Lowest level of a dodecomino with free and repulsive walls

· · A · ·
B C D E F
G H I J K
L · · · ·

In the union of these 12 unit squares, a particle has the energy ∫|∇ψ|² + ∮αψ², so that ∂ψ/∂n + αψ = 0 on the boundary. Here α = 5 along the left of BGL, the right of L and the right of FK; and α = 0 (free, or Neumann) on every other wall. Bound the lowest eigenvalue λ, in the continuum. Also bound s = ∫ψ² over the walls with α = 5, for the normalized ground state.

Bounds are rounded outwards (lower ones down, upper ones up). Gaps and the bounds on s come from the printed numbers.

A constant ψ gives λ ≤ (5×6)/12 = 5/2. Along a straight run of squares, the energy per unit probability is at least the lowest level of an interval with the same length and end coefficients.

direction | runs | length | α at the ends | level ≥
along x | A | 1 | 0, 0 | 0
along x | BCDEF, GHIJK | 5 | 5, 5 | 0.3386
along x | L | 1 | 5, 5 | 5.2187
along y | ADI, BGL | 3 | 0, 0 | 0
along y | CH, EJ, FK | 2 | 0, 0 | 0

No square's two runs are cheaper than A's, so slicing gives only λ ≥ 0.

From above, try a piecewise bilinear ψ with these corner values:

 ·  · 20 20  ·  ·
 2  9 17 17 10  2
 1  8 14 15 10  2
 1  3 13 14 10  2
 0 −1  ·  ·  ·  ·

Summed over A to L, ∫|∇ψ|² = (54 + 300 + 322 + 40 + 226 + 384 + 184 + 454 + 12 + 124 + 384 + 48)/6 = 422 and ∫ψ² = (12348 + 1050 + 5344 + 8950 + 6196 + 1488 + 466 + 3472 + 7062 + 5464 + 1488 + 42)/36 = 2965/2. The integral of ψ² is 14 where α = 5. So λ ≤ 984/2965 ≤ 0.3319.

Hersch's method gives each shared edge its own number p, and adds p∫ψ² over that edge to the energy on one side and −p∫ψ² on the other, which changes nothing in total. Each square then separates into intervals with these Robin coefficients at their ends (α at walls), and λ is at least the lowest square's level. The table gives each interval's two coefficients and its ground state, with rounded constants and coordinates measured within the square, and adds up the exact levels, each rounded down.

square | x ends: ground state | y ends: ground state | level ≥
A | (0, 0): 1 | (0.325, 0): cos(0.541(1−y)) | 0.2926
B | (5, −0.762): sin(0.420x + 0.084) | (0.122, 0): cos(0.342(1−y)) | 0.1761 + 0.1171 = 0.2932
C | (0.762, −0.339): sin(0.380x + 0.46) | (0.157, 0): cos(0.386(1−y)) | 0.1441 + 0.1491 = 0.2932
D | (0.339, 0.276): cos(0.764x − 0.42) | (0.084, −0.325): cosh(0.540y + 0.16) | 0.5839 − 0.2913 = 0.2926
E | (−0.276, 0.723): sin(0.464(1−x) + 0.57) | (0.08, 0): cos(0.279(1−y)) | 0.2149 + 0.0779 = 0.2928
F | (−0.723, 5): sin(0.520(1−x) + 0.10) | (0.023, 0): cos(0.151(1−y)) | 0.2699 + 0.0228 = 0.2927
G | (5, −1.107): sinh(0.856x + 0.17) | (2.167, −0.122): sin(1.01y + 0.44) | −0.7336 + 1.0272 = 0.2936
H | (1.107, −0.243): sin(0.677x + 0.55) | (0, −0.157): cosh(0.407y) | 0.4586 − 0.1656 = 0.2930
I | (0.243, 0.151): cos(0.616x − 0.38) | (0, −0.084): cosh(0.294y) | 0.3795 − 0.0865 = 0.2930
J | (−0.151, 0.703): cos(0.612x + 0.24) | (0, −0.08): cosh(0.287y) | 0.3750 − 0.0822 = 0.2928
K | (−0.703, 5): sin(0.563(1−x) + 0.11) | (0, −0.023): cosh(0.152y) | 0.3174 − 0.0232 = 0.2942
L | (5, 5): sin(2.28x + 0.43) | (0, −2.167): cosh(2.22y) | 5.2187 − 4.9234 = 0.2953

Hence λ ≥ 0.2926, set by A and D. Subdividing tightens this. Each row below uses the optimal p on its grid for the lower bound, and Rayleigh–Ritz with piecewise biquadratic functions for the upper one. Graded parts grow as 1:3:5:… from both ends.

parts per side | numbers p | functions | lower | upper | gap/upper | time
1 | 15 | 67 | 0.2929 | 0.3065 | 4.4% | 5 ms
2 equal | 78 | 229 | 0.2964 | 0.3038 | 2.4% | 20 ms
4 graded | 348 | 841 | 0.3001 | 0.3023 | 0.73% | 40 ms
8 graded | 1464 | 3217 | 0.30139 | 0.30194 | 0.18% | 0.1 s
16 graded | 6000 | 12577 | 0.30175 | 0.30190 | 0.050% | 0.6 s

If α = 5 is changed to β, the old ground state shows that the new level is at most 0.30190 + (β − 5)s.

β | lower | upper | hence
2.5 | 0.27091 | 0.27110 | s ≤ 0.0124
4.5 | 0.29791 | 0.29815 | s ≤ 0.00798
5.5 | 0.30479 | 0.30505 | s ≥ 0.00578
7.5 | 0.31350 | 0.31381 | s ≥ 0.00464

The best biquadratic trial state has s = 0.00685, with 56.0% along the right of FK, 33.3% along the left of BGL and 10.7% along the right of L.